Temple and Schur bounds for Fe₄ as a triangle with a dangling site

All 4 sites are Fe³⁺ (s = 5/2). H = Σ J Sᵢ·Sⱼ over 4 bonds (model values, cm⁻¹):
J = 30 on 3–4
J = 25 on 1–3
J = 24 on 1–2
J = 20 on 2–3
Bound E(S), the lowest energy of total spin S, and find the ground state's spin.

Bounds are rounded outwards (lower ones down, upper ones up), and the squared elements w and the terms of Schur's sum are rounded up. Errors and differences come from the printed numbers.

With S(…) summing spins, H is H₀ = 24 S₁·S₂ + 25 S(1,2,4)·S₃ plus V = −5 S₂·S₃ + 5 S₃·S₄. If S(1,2) and S(1,2,4) have spins a and b, H₀ has Kambe's levels ε = 12 a(a+1) − 12.5 b(b+1) + 12.5 S(S+1) − 319.375. Piece by piece,
  −5 S₂·S₃ ≥ −5×(5/2)×(5/2) = −31.25
  5 S₃·S₄ ≥ −5×(5/2)×(5/2 + 1) = −43.75
So V ≥ −31.25 − 43.75 = −75.

By Weyl, a sector's nth level is at least its nth ε − 75; ρ is this bound for n = 2. Its first Kambe state has ⟨H⟩ = η ≥ E, where each bond of V adds J × projection factors × the dot product of the groups it joins. V's squared elements w to other states follow from 6j symbols, and only nonzero ones are listed. Temple gives E ≥ η − Σw/(ρ − η) if η < ρ. The Schur complement gives E ≥ L if L < ρ and Σ w/(ε − 75 − L) ≤ η − L.

S = 2, 21 multiplets: (a, b) = (2, 9/2) at ε = −481.75, (1, 7/2) at −417.25, (3, 9/2) at −409.75, (2, 7/2) at −369.25, …
  η = −481.75 − 5×(2/9)×(−55/4) + 5×(5/9)×(−55/4) = −1514/3, between −504.6667 and −504.6666, and ρ = −492.25.
  To (1, 7/2) at −417.25: w = 5²×40/9 < 111.12
  To (3, 9/2) at −409.75: w = 5²×1375/336 < 102.31
  To (2, 7/2) at −369.25: w = (−5 − 2×5)²×125/324 < 86.806
  To (3, 7/2) at −297.25: w = 5²×5/84 < 1.4881
  Temple: E ≥ −504.6667 − 301.7241/12.4166 ≥ −528.97.
  Schur: L = −514.39 works, as 111.12/22.14 + 102.31/29.64 + 86.806/70.14 + 1.4881/142.14 ≤ 5.019 + 3.4518 + 1.2377 + 0.0105 = 9.719 ≤ 9.7233.

S = 1, 15 multiplets: (a, b) = (1, 7/2) at ε = −467.25, (2, 7/2) at −419.25, (0, 5/2) at −403.75, (1, 5/2) at −379.75, …
  η = −467.25 − 5×(1/7)×(−45/4) + 5×(5/7)×(−45/4) = −13983/28, between −499.393 and −499.392, and ρ = −494.25.
  To (2, 7/2) at −419.25: w = 5²×450/49 < 229.6
  To (0, 5/2) at −403.75: w = 5²×25/9 < 69.45
  To (1, 5/2) at −379.75: w = (−5 − 2×5)²×25/147 < 38.27
  To (2, 5/2) at −331.75: w = 5²×80/441 < 4.536
  Temple: E ≥ −499.393 − 341.856/5.142 ≥ −565.88, worse than Weyl's −542.25.
  Schur: L = −513.81 works, as 229.6/19.56 + 69.45/35.06 + 38.27/59.06 + 4.536/107.06 ≤ 11.739 + 1.981 + 0.648 + 0.043 = 14.411 ≤ 14.417.

S = 3, 24 multiplets: (a, b) = (3, 11/2) at ε = −472.25, (2, 9/2) at −406.75, (4, 11/2) at −376.25, (1, 7/2) at −342.25, …
  η = −472.25 − 5×(3/11)×(−65/4) + 5×(5/11)×(−65/4) = −21429/44, between −487.0228 and −487.0227, and ρ = −481.75.
  To (2, 9/2) at −406.75: w = 5²×729/154 < 118.35
  To (4, 11/2) at −376.25: w = 5²×8125/4356 < 46.632
  To (3, 9/2) at −334.75: w = (−5 − 2×5)²×135/242 < 125.52
  To (4, 9/2) at −238.75: w = 5²×50/2541 < 0.49194
  Temple: E ≥ −487.0228 − 290.99394/5.2727 ≥ −542.22.
  Schur: L = −497.16 works, as 118.35/15.41 + 46.632/45.91 + 125.52/87.41 + 0.49194/183.41 ≤ 7.6801 + 1.0158 + 1.436 + 0.0027 = 10.1346 ≤ 10.1372.

S = 0, 6 multiplets: (a, b) = (0, 5/2) at ε = −428.75, (1, 5/2) at −404.75, (2, 5/2) at −356.75, (3, 5/2) at −284.75, …
  η = −428.75 + 0 + 5×(−35/4) = −472.5, and ρ = −479.75.
  To (1, 5/2) at −404.75: w = 5²×1225/48 < 638.1
  Temple fails, as η ≥ ρ.
  Schur: L = −501.65 works, as 638.1/21.9 ≤ 29.137 ≤ 29.15.

Diagonalization certifies −508.9688 ≤ E(2) ≤ −508.9687. Errors from that upper end, relative to η − E ≈ −504.6666 + 508.9687 = 4.3021, with Schur and Ritz keeping the lowest Kambe states exactly:
  Weyl: ≥ −556.75 (1111%)
  Temple: ≥ −528.97 (465%)
  1 state: ≥ −514.39 (126%), ≤ −504.6666 (100%)
  2 states: ≥ −512.09 (73%), ≤ −506.43 (59%)
  3 states: ≥ −510.06 (25%), ≤ −507.57 (33%)
  5 states: ≥ −509.018 (1.1%), ≤ −508.86 (2.5%)
  9 states: ≥ −508.9688 (<0.01%), ≤ −508.9686 (<0.01%)
With the true second level, about −449.077, in place of ρ, Temple's formula would give −504.6666 − 301.7241/55.5896 ≈ −510.09, an error of 26%.

For other spins Weyl gives E(4) ≥ −513.75 from (4, 13/2), E(5) ≥ −456.25 from (5, 15/2), E(6) ≥ −306.25 from (5, 15/2), and no less for the rest. Schur improves that to E(4) ≥ −457.47. That leaves S = 1 and 2 open. With every sector diagonalized, E(2) ≤ −508.9687 and any other spin has E ≥ −505.541, so 2 is lowest, by at least 3.4277 cm⁻¹.